Stability against breakup of charges (−1, +2, −1, −1) of masses (5, 1.5, 1, 1) in a plane

Four point charges move in a continuous plane, with H = Σ pᵢ²/2mᵢ + Σᵢ<ⱼ qᵢqⱼ/rᵢⱼ and ħ = 1. Particles 1 to 4 have charges −1, +2, −1, −1 and masses 5, 1.5, 1, 1. E is the bottom of the spectrum, at zero total momentum, with identical particles symmetric in space. Labels such as 12 name groups of particles. Is there a bound state, and by how much?

All bounds are rounded outwards (lower ones down, upper ones up), with T and the required −V rounded up. Percentages come from the printed numbers and, except the first trial function's, are rounded down.

By the HVZ theorem the continuum starts at the lowest breakup into two fragments. A trial energy proves binding only against lower bounds on those. A fragment with no attraction counts as 0, and a pair with attraction −g/r and ν = 1/mᵢ + 1/mⱼ has −2g²/ν. Triples are bounded below by a verified local energy (Barta) or by their pairs. Upper bounds come from Gaussians or from their own breakups. Rounded outwards:
12: g = 2, ν = 13/15, energy [−9.2308, −9.2307]
23, 24: g = 2, ν = 5/3, energy −4.8
123, 124: [−11.1922, −11.1482], at least 20% below its pair 12
234: [−7.1999, −7.1738], at least 49% below its pair 23

The breakups, up to symmetry, are:
fragments | their charges | energy
123 + 4 | 0, −1 | [−11.1922, −11.1482]
12 + 34 | +1, −2 | [−9.2308, −9.2307]
234 + 1 | 0, −1 | [−7.1999, −7.1738]
13 + 24 | −2, +1 | −4.8
134 + 2 | −3, +2 | 0
The lowest is 123 + 4.

A first trial function is exp(−Σ aᵢⱼrᵢⱼ²), with a₁₂ = 8.3, a₂₃ = a₂₄ = 0.27 and the rest zero. Its kinetic energy is Σaν ≈ (8.3 × 13/15 + 2 × 0.27 × 5/3) ≈ 8.09. Each ⟨1/r⟩ is √(2π/Ω), where Ω is the pair's resistance in a network of conductances aᵢⱼ: Ω₁₂ = 0.1205, Ω₁₃ = Ω₁₄ = 3.824, Ω₂₃ = Ω₂₄ = 3.704, Ω₃₄ = 7.407. The potential energy is −2 × 7.221 + 2 × 1.282 − 4 × 1.302 + 0.9210 ≈ −16.17. The total, about −8.08, is 28% short of −11.1922.

Sums of such Gaussians, symmetrized and with every aᵢⱼ locally optimized as a random search adds terms, under a growing cap on their widths, give in ball arithmetic the upper bounds U. Margins are relative, and rounded down.
Gaussians | U | margin below −11.1922 | below −11.1482 (no proof) | seconds
1 | −8.62 | −23.0% | −22.7% | 0.01
3 | −10.63 | −5.03% | −4.65% | 0.05
8 | −11.25 | 0.516% | 0.913% | 0.2
20 | −11.3946 | 1.80% | 2.21% | 0.7
60 | −11.4276 | 2.10% | 2.50% | 1.9
200 | −11.4306 | 2.13% | 2.53% | 9.6

U first passes −11.1922 with eight Gaussians. The system is bound, by at least 0.238. A separate splitting of H into triples gives E ≥ −11.964, so the binding energy is at most 0.816.

In the last trial state (⟨1/r⟩ is rounded so as to raise the energy, and ⟨r⟩ is uncertified):
pairs | qᵢqⱼ | ⟨1/r⟩ | ⟨r⟩ | ⟨r⟩ of the pair alone
12 | −2 | 8.8872 | 0.229 | 0.217
13, 14 | +1 | 2.1645 | 0.923 | –
23, 24 | −2 | 2.6416 | 0.907 | 0.417
34 | +1 | 1.1506 | 1.43 | –
Its potential energy is thus V ≤ −22.861, and its kinetic energy is found to be T ≤ 10.268/m₁ + 11.019/m₂ + 1.0158/m₃ + 1.0158/m₄. For other masses the same state, best dilated, gives E ≤ −V²/(4T). That proves binding if it's below each breakup whose fragments don't have opposite charges, since a 1/r tail binds any that do. For a fragment of three or more, lighter particles keep the lower bound, and ones f times as heavy at worst multiply it by f. For example:
change | T | E ≤ | those breakups ≥ | verdict
m₁ × 0.97 | 11.495 | −11.366 | −11.193 (123 + 4) | bound
m₁ × 1.03 | 11.372 | −11.489 | −11.528 (123 + 4) | undecided
m₂ × 0.97 | 11.659 | −11.206 | −11.193 (123 + 4) | bound
m₂ × 1.03 | 11.218 | −11.647 | −11.528 (123 + 4) | bound
m₃ × 0.97 | 11.463 | −11.398 | −11.193 (123 + 4) | bound
m₃ × 1.03 | 11.402 | −11.459 | −11.528 (123 + 4) | undecided
m₃ and m₄ × 0.97 | 11.495 | −11.366 | −11.193 (123 + 4) | bound
m₃ and m₄ × 1.03 | 11.373 | −11.488 | −11.528 (123 + 4) | undecided
At the original masses it's enough that −V ≥ 22.623 > √(4 × 11.432 × 11.1922). The repulsions add up to at most 5.480 and can only raise thresholds, so they could all be 4.3% stronger.